Proving the ground-state spin of an eight-site piece of the triangular lattice as a hopping varies

The sites, with one orbital each, lie on a triangular grid:

 1   2   3
       4   5
 6   7   8

The 11 nearest-neighbour bonds are 1–2–3–4–5, 6–7–8, 2–4, 3–5, 4–7, 4–8 and 5–8. The Hamiltonian is H = −t Σ hᵢⱼ + U Σ nᵢ↑nᵢ↓, where hᵢⱼ = Σσ (c†ᵢσ cⱼσ + h.c.) hops along a bond. Here t = −1 and U = 4, so energies are in units of |t|.

Let H(λ) be this Hamiltonian with the hopping on 4–5 multiplied by λ. E(S) is the finite model's lowest energy with eight electrons and total spin S. Which spin is lowest at each point of 0.6 ≤ λ ≤ 1.6?

Lower bounds are rounded down, intervals where the spin is proved are rounded inwards, and those that contain a crossing outwards. Percentages come from the printed intervals.

Values on a grid prove nothing in between, but each E is a minimum of functions linear in λ, and so is concave. It therefore lies above the chord through any two lower bounds, between their points, and below the straight line ⟨H(λ)⟩ of any one trial state, whose slope is that state's hopping energy on the scaled bonds per unit λ. The lower bounds below come from verified Cholesky factorizations (the numbers of multiplets are 1764 for S = 0 and 2352 for S = 1; 22 s in all), and the lines from the lowest state at each point, rounded upwards.

λ | E(0) ≥ | line above E(0) | E(1) ≥ | line above E(1) | other spins ≥
0.6 | −4.7668 | −4.7375 − 0.0486λ | −4.8071 | −4.7672 − 0.0663λ | −3.7256
0.9 | −4.7894 | −4.697 − 0.1024λ | −4.8435 | −4.6825 − 0.1788λ | −3.8324
0.988 | −4.8606 | −3.9916 − 0.8794λ | −4.8608 | −4.6474 − 0.2159λ | −3.8775
1 | −4.8712 | −3.9777 − 0.8933λ | −4.8635 | −4.6421 − 0.2212λ | −3.8842
1.6 | −5.5599 | −3.4232 − 1.3353λ | −5.2479 | −2.8632 − 1.4903λ | −4.4209

The lines above E(0) from λ = 1 and 1.6 meet at λ ≈ 1.25452, at a height of −5.0984. The nearest rival chord, under E(1), is at −5.0266 there and clears both ends too, so S = 0 on that whole interval. Between λ = 0.9 and 0.988, the chord under E(0) minus the line −4.6825 − 0.1788λ above E(1) goes from 0.05402 to −0.0014456, which gives S = 1 from 0.9 up to 0.985. The points were chosen one at a time, each near the middle of a long stretch that was still open. Using every interval's chords and the lines from its two ends, they decide this much:

point added | proved | share of the range left open
0.6 and 1.6 | S = 1 on (0.6, 0.65); S = 0 on (1.26, 1.6) | 61%
1 | S = 1 on (0.6, 0.8); S = 0 on (1, 1.6) | 20%
0.9 | S = 1 on (0.6, 0.9867); S = 0 on (0.9892, 1.6) | 0.25%
0.988 | S = 1 on (0.6, 0.98816); S = 0 on (0.98854, 1.6) | 0.038%

The triplet and the singlet cross somewhere in 0.98816 ≤ λ ≤ 0.98854. At λ = 0.988 their lines' slopes are −0.2159 and −0.8794, so raising λ favours the singlet.